Lower bounds from spin-reflection positivity for a C₁₁H₁₁ radical with one hexagon in the Pariser–Parr–Pople model

The molecule is C₁₁H₁₁, with the SMILES [CH2]c1ccccc1C=CC=C. Its 11 carbons, numbered in that order, have one π orbital each, and the 11 bonds are 1–2–…–11 and 2–7. The Hamiltonian is H = −t Σ hᵢⱼ + U Σ nᵢ↑nᵢ↓ + Σ Vᵢⱼ(nᵢ − 1)(nⱼ − 1), where hᵢⱼ = Σσ (c†ᵢσ cⱼσ + h.c.) hops along a bond. Here t = 2.4 eV and U = 11.13 eV. The geometry is idealized as flat, with bonds of 1.4 Å, regular rings, radial bonds from the rings and 120° angles in the chains; 2–7–8–9, 7–8–9–10 and 8–9–10–11 are trans. The last sum has each pair of atoms once. At r Å apart, Vᵢⱼ is the Mataga–Nishimoto form U/(1 + Ur/14.4) rounded to 0.01 eV, which at the shortest distances gives 5.35 eV at 1.40 Å, 3.87 eV at 2.425 Å and 3.52 eV at 2.80 Å.

E(M) is the lowest energy of this finite lattice model with 11 π electrons and Sᶻ = M, that is, with total spin at least M. We certify these energies and the spin gap.

Bounds are rounded outwards (lower ones down, upper ones up), unless marked ≈. Differences and percentages come from the printed numbers.

Atoms 1, 3, 5, 7, 9 and 11 form one sublattice, against five in the other, and we start from half the difference, M = 1/2. Exchange particles and holes for the down spins, with a sign on one sublattice. A state becomes a 462×462 matrix W, indexed by the occupations a of six up electrons and b of six down holes. H acts as L(W) = TW + WT + D∘W, where T is the spinless hopping, ∘ multiplies entries, and D(a, b) = ½Σᵢⱼ Vᵢⱼ(aᵢ − bᵢ)(aⱼ − bⱼ) with Vᵢᵢ = 11.13 eV. Moving one electron from atom 1 to 2 costs D = 11.13 − 5.35 = 5.78 eV. The matrix V has no eigenvalue below 4.51 eV, so the cross term −a·Vb is minus a Gram matrix.

Replacing a Hermitian W by |W| can't raise that term and changes no other, so some lowest state has W₀ ⪰ 0 (Lieb). If W ≻ 0 and L(W) ⪰ eW, then E(1/2) tr(W₀W) = tr(W₀L(W)) ≥ e tr(W₀W). This matrix form of Barta's bound needs only 462×462 factorizations for 213,444 amplitudes. The Hückel levels are ±5.3625, ±3.9863, ±3.0441, ±2.7742, ±1.3233 and 0 eV. W = 1 has L(W) = 2T, so the lowest six give e ≈ 2×(−16.4904) = −32.9808 eV. The best determinant found gives −17.81351 eV and a converged Lanczos vector −19.95709 eV. Errors below are measured from the latter, as shares of the correlation energy between the two, 2.14358 eV.

The matrix exp(−βT) is a projected spin-density-wave state, and multiplying its entries by exp(−gD), a Jastrow factor, keeps it positive (β and g are in 1/eV). With tr W² = 1 and δ = 10⁻⁷ added to the diagonal, the largest e and the Rayleigh quotient bracket E(1/2) (a dash is below −100):

β | g = 0 | g = 0.02 | g = 0.05 | g = 0.07 | g = 0.1
0.15 | [−23.9, −14.3] | [−24.5, −13.5] | [−25.4, −12.1] | [−26.0, −11.2] | [−26.9, −9.8]
0.3 | [−69, −18.1] | [−27.6, −18.0] | [−22.0, −17.4] | [−22.6, −16.8] | [−23.6, −15.5]
0.4 | [–, −18.3] | [−59, −18.7] | [−21.6, −18.7] | [−21.5, −18.4] | [−22.5, −17.4]
0.7 | [–, −17.5] | [–, −18.5] | [−40, −19.43] | [−26.5, −19.63] | [−24.2, −19.36]
1.5 | [–, −16.6] | [–, −17.8] | [−75, −19.03] | [−59, −19.45] | [−44, −19.53]
3 | [–, −16.4] | [–, −17.6] | [–, −18.8] | [–, −19.31] | [−100, −19.43]

The best lower bound here, at β = 0.4 and g = 0.07, errs by 72%, and the best upper bound, at β = 0.7 and g = 0.07, by 15%. Lanczos vectors grown from W = 1 needn't be positive, so δ is tuned for their lower bounds.

steps | least eigenvalue of W | δ | E(1/2) ≥ | error | E(1/2) ≤ | error
4 | −0.04 | 0.1 | −25.27 | 248% | −16.310 | 170%
8 | −0.01 | 0.1 | −22.58 | 122% | −19.506 | 21%
12 | −0.006 | 0.1 | −24.86 | 229% | −19.877 | 3.7%
16 | −0.0009 | 0.01 | −23.04 | 144% | −19.945 | 0.56%
24 | −2×10⁻⁴ | 0.001 | −21.29 | 62% | −19.95669 | 0.019%
32 | −5×10⁻⁵ | 3×10⁻⁴ | −20.29 | 16% | −19.95708 | 0.00047%

After 100 Lanczos steps, W's eigenvalues begin 0.851, 0.279, 0.191, 0.177 and 0.158, and one of the 462 is below 10⁻⁷. With δ = 10⁻⁹ it proves −19.95710 ≤ E(1/2) ≤ −19.95709 eV, in 3.0 s. Other sectors go the same way.

M | size of W | free electrons | E(M) ≥ | E(M) ≤ | E(M) − E(M − 1)
1/2 | 462 | −32.9808 | −19.9571 | −19.9570 | –
3/2 | 330 | −30.3342 | −18.2427 | −18.2426 | [1.7143, 1.7145]
5/2 | 165 | −24.7858 | −14.9257 | −14.9256 | [3.3169, 3.3171]
7/2 | 55 | −18.6976 | −10.8445 | −10.8444 | [4.0811, 4.0813]
9/2 | 11 | −10.7250 | −6.2576 | −6.2575 | [4.5868, 4.5870]
11/2 | 1 | 0.0000 | 0.0000 | 0.0000 | [6.2575, 6.2576]

So the ground state is a doublet, and the lowest state of higher spin is 1.7143 to 1.7145 eV above it, against 2.6466 eV for free electrons.